The equation of state of the t–J–V model on a two-dimensional net with 8-rings and three sites per cell

Spin-½ electrons move on an infinite two-dimensional lattice with sites A, B and C in each cell, and the operators c are projected so that no site is doubly occupied. Each cell's bonds, with the far end's cell offset in brackets, are of three types:
  α: A–B, C–A(0,1)
  β: B–C
  γ: A–A(1,1)
Coordination numbers are 4 for A, and 2 for B and C.

  H = Σ_bonds [−t T_ij + V n_i n_j + J(S_i·S_j − (1/4) n_i n_j)],

with T_ij = Σ_σ (c†_iσ c_jσ + h.c.), n_i = n_i↑ + n_i↓ and S_i the spin at i. Here t = 1, V = 2 and J = 1. Let e(n) be the ground-state energy per site at n electrons per site. What do bounds on it prove about the chemical potential, the charge gap at n = 1/3 and phase separation?

Bounds are rounded outwards (lower ones down, upper ones up), the lines' intercepts down and trial values Φ up; a tiny safety margin can shift even round values. Percentages come from the printed numbers.

Lower bounds come from Anderson's argument. In a symmetry-averaged state equivalent terms have equal means, so one cell of H − μ Σ n_i has the same mean as any cluster operator h with the same total coefficient for each type of term. That mean is at least the lowest level of h over all particle numbers. The equivalent sites are B ~ C. The coefficients are optimized on the sites A00 B00 C00 A11 B11, and then on A00 B00 C00 A01 B01 A11 B11 C11 A12 B12, there with T_ij and S_i·S_j allowed on further pairs, in 6 s a point. Sites are named by position, so B10 is site B of cell (1,0). Upper bounds are from mean-field states or strips in matrix-product states of bond dimension up to 64. The gap between the two is given relative to the energy that the upper bound gains over uncorrelated sites, filled at random.

At n = 1/3, with sites numbered from 1 as listed, the coefficients on five sites, at μ = −1.11, round to
  h = −1.45 T_12 − 0.55 T_45 − T_23 − T_14 + 0.84 S_1·S_2 + 1.16 S_4·S_5 + S_2·S_3 + S_1·S_4 + 1.97 n_1 n_2 + 1.53 n_4 n_5 + 1.75 n_2 n_3 + 1.75 n_1 n_4 + 0.7 n_1 + 0.41 n_4 + 1.4 n_2 + 0.5 n_3 + 0.32 n_5.
With 0, 1, 2, … electrons the lowest levels are about 0.00, −1.137, −1.139, −0.21, 2.52, 8.37. The proved minimum gives e ≥ [−1.1392 − 1.11]/3 ≥ −0.750.

The table's other lower bounds, including all those on 10 sites, come from separate certificates that are not shown. Unless stated otherwise, what follows uses the better lower bound in each row. Each certificate holds at every density, as a line of slope μ below e(n).
n | lower bound, 5 sites | lower bound, 10 sites | upper bound | uncorrelated sites | gap | the better bound's line
1/6 | −0.501 | −0.472 | −0.356 | 0.065 | 28% | −0.051 − 2.526n
1/3 | −0.750 | −0.634 | −0.506 | 0.259 | 17% | −0.5 − 0.403n
1/2 | −0.715 | −0.577 | −0.387 | 0.583 | 20% | −1.306 + 1.458n
2/3 | −0.315 | −0.162 | 0.001 | 1.037 | 16% | −2.184 + 3.033n
5/6 | 0.397 | 0.455 | 0.677 | 1.620 | 24% | −5.884 + 7.606n
Exactly, e(0) = 0.

Since e is convex, its slopes on either side of n lie between those of any chords to a lower and a higher density. The best chords give:
  n = 1/6: μ ≥ (−0.472 − 0)/(1/6) ≥ −2.84 and μ ≤ (−0.506 + 0.472)/(1/6) ≤ −0.20
  n = 1/3: μ ≥ (−0.634 + 0.356)/(1/6) ≥ −1.67 and μ ≤ (−0.387 + 0.634)/(1/6) ≤ 1.49
  n = 1/2: μ ≥ (−0.577 + 0.506)/(1/6) ≥ −0.43 and μ ≤ (0.001 + 0.577)/(1/6) ≤ 3.47
  n = 2/3: μ ≥ (−0.162 + 0.387)/(1/6) ≥ 1.35 and μ ≤ (0.677 + 0.162)/(1/6) ≤ 5.04
  n = 5/6: μ ≥ (0.455 − 0.001)/(1/6) ≥ 2.72
The charge gap at n = 1/3, the jump of the slope, is at most 1.49 + 1.67 = 3.16. Chords cannot show that it is positive.

If two densities coexist, e is linear between them. That rules out these pairs, and any that enclose them:
  0 and 1/3: mixed with weights 1/2 and 1/2, they have energy at least −0.317, but e(1/6) ≤ −0.356;
  1/6 and 2/3: mixed with weights 2/3 and 1/3, they have energy at least −0.369, but e(1/3) ≤ −0.506;
  1/3 and 5/6: mixed with weights 2/3 and 1/3, they have energy at least −0.271, but e(1/2) ≤ −0.387.

At a given μ the density minimizes e − μn. A line a + sn and a trial value Φ of e − μn then require a + (s − μ)n ≤ Φ.
  At μ = −0.5 the state with n = 1/3 reaches −0.339, so n ≥ (−0.339 + 0.051)/(−2.526 + 0.5) ≥ 0.14 and n ≤ (−0.339 + 1.306)/(1.458 + 0.5) ≤ 0.50.
  At μ = 1.5 the state with n = 1/2 reaches −1.137, so n ≥ (−1.137 + 0.500)/(−0.403 − 1.5) ≥ 0.33 and n ≤ (−1.137 + 2.184)/(3.033 − 1.5) ≤ 0.69.
  At μ = 3.5 the state with n = 2/3 reaches −2.332, so n ≥ (−2.332 + 1.306)/(1.458 − 3.5) ≥ 0.50 and n ≤ (−2.332 + 5.884)/(7.606 − 3.5) ≤ 0.87.
  At μ = 5.5 the state with n = 5/6 reaches −3.906, so n ≥ (−3.906 + 2.184)/(3.033 − 5.5) ≥ 0.69 and n ≤ (−3.906 + 5.884)/(7.606 − 5.5) ≤ 0.94.